Casimir bounds for Mn₁₆ as a heptagonal trapezohedron

Sites 1, 3, 5, 7, 9, 11, 13, 16 are Mn³⁺ (s = 2); sites 2, 4, 6, 8, 10, 12, 14, 15 are Mn²⁺ (s = 5/2). H = Σ J Sᵢ·Sⱼ over 28 bonds (model values, cm⁻¹):
J = 10 on 1–15, 3–15, 5–15, 7–15, 9–15, 11–15, 13–15
J = 6 on 1–2, 1–14, 2–3, 3–4, 4–5, 5–6, 6–7, 7–8, 8–9, 9–10, 10–11, 11–12, 12–13, 13–14
J = −2 on 2–16, 4–16, 6–16, 8–16, 10–16, 12–16, 14–16
Bound E₀, the lowest of its 6.6×10¹¹ energies, by splitting H into solvable pieces.

Bounds are rounded outwards (lower ones down, upper ones up). Gaps, the slack and its shares come from the printed numbers.

If H is a sum of pieces, E₀ is at least the sum of their lowest eigenvalues. S(A) sums the spins on the sites A, so S(A)² = Σ s(s+1) + 2Σ Sᵢ·Sⱼ. Two such spins of sizes a and b, coupled to c (written a ⊗ b → c), have S(A)·S(B) = [c(c+1) − a(a+1) − b(b+1)]/2. Images are under the 14 symmetries generated by (2 14)(3 13)(4 12)(5 11)(6 10)(7 9) and (1 3)(4 14)(5 13)(6 12)(7 11)(8 10).

Minimizing each bond, E₀ ≥ −14×6×2×(5/2 + 1) − 7×10×2×(5/2 + 1) − 7×2×2×(5/2) = −1148. That would need S₁₅·S(1,3,5,7,9,11,13) = −7×7 = −49, below its minimum −37.5.

A star is a site with some of its neighbours. A linear program shares the couplings among stars:
  4 S₁₅·S(1,3,5,7,9,11,13) ≥ −4×(5/2)×(14 + 1) = −150
  6 S₁·S(2,14,15) ≥ −6×2×(15/2 + 1) = −102 [7 images]
  −2 S₂·S₁₆ ≥ −2×(5/2)×2 = −10; likewise S₄·S₁₆, S₆·S₁₆, S₈·S₁₆, S₁₀·S₁₆, S₁₂·S₁₆ and S₁₄·S₁₆
Pairs in several pieces get their full J: 6 + 4 = 10 on 1–15 (and pairs equivalent by symmetry). So E₀ ≥ −150 − 7×102 − 7×10 = −934. Bicliques such as S(1,3)·S(2,15) gain nothing.

Any state's mean energy bounds E₀ from above. A collinear state with 2, 4, 6, 8, 10, 12, 14, 15, 16 down satisfies every bond and gives −7×50 − 14×30 − 7×10 = −840. In a coupled state Sᵢ acts as gᵢS(A) (projection theorem), with g = 1 at first. Joining A to B adds the energy K times the product S(A)·S(B), where K = Σ J gᵢgⱼ over the bonds between them:
  Align S(1,3,5,7,9,11,13) to 14: g = 1/7.
  Align S(2,4,6,8,10,12,14,16) to 39/2: g = 4/39 for s = 2 and 5/39 for s = 5/2, inner bonds −7×2×5 = −70.
  S(1,3,5,7,9,11,13) with S₁₅, 14 ⊗ 5/2 → 23/2: product (143.75 − 210 − 8.75)/2 = −37.5, K = 7×10×(1/7) = 10, energy −375; g scales by (210 − 37.5)/143.75 = 6/5 and −1/5.
  S(1,3,5,7,9,11,13,15) with S(2,4,6,8,10,12,14,16), 23/2 ⊗ 39/2 → 8: product (72 − 143.75 − 399.75)/2 = −235.75, K = 14×6×(5/39)×(6/35) = 24/13, energy −5658/13.
So E₀ ≤ −70 − 375 − 5658/13 = −11443/13, with S = 8.

method | certified E₀ | relative gap to −906.05
28 bonds | ≥ −1148.00 | 27%
+ 296 stars | ≥ −934.00 | 3.1%
+ 14 bicliques | ≥ −934.00 | 3.1%
+ mixtures of S(A)², S(B)², S(A)·S(B) on pairs, ≤ 6 connected sites, stars or bicliques (0.3 s) | ≥ −934.00 | 3.1%
SDP, ⟨O†O⟩ ≥ 0 for O linear in the spins (15 moments, <0.1 s) | ≥ −1217.28 | 34%
SDP, O quadratic (600 moments, 0.9 s) | ≥ −906.96 | 0.10%
collinear | ≤ −840.00 | 7.3%
coupled | ≤ −880.23 | 2.8%
matrix-product state (80 multiplets kept, S = 8, 9 s) | ≤ −906.05 | 0

Uncertified ⟨Sᵢ·Sⱼ⟩, averaged over images, in the matrix-product state (coupled state in brackets): −5.62 (−5.18) on 1–2, −5.23 (−5.36) on 1–15, 4.87 (5.00) on 2–16. The last split's slack, −906.05 + 934 = 27.95, divides among its pieces by how far their means in that state (from unrounded correlations) exceed their minima:
piece | mean | minimum | share with images
6 S₁·S(2,14,15) | −98.8 | −102 | 80%
4 S₁₅·S(1,3,5,7,9,11,13) | −146.3 | −150 | 13%
−2 S₂·S₁₆ | −9.73 | −10 | 7%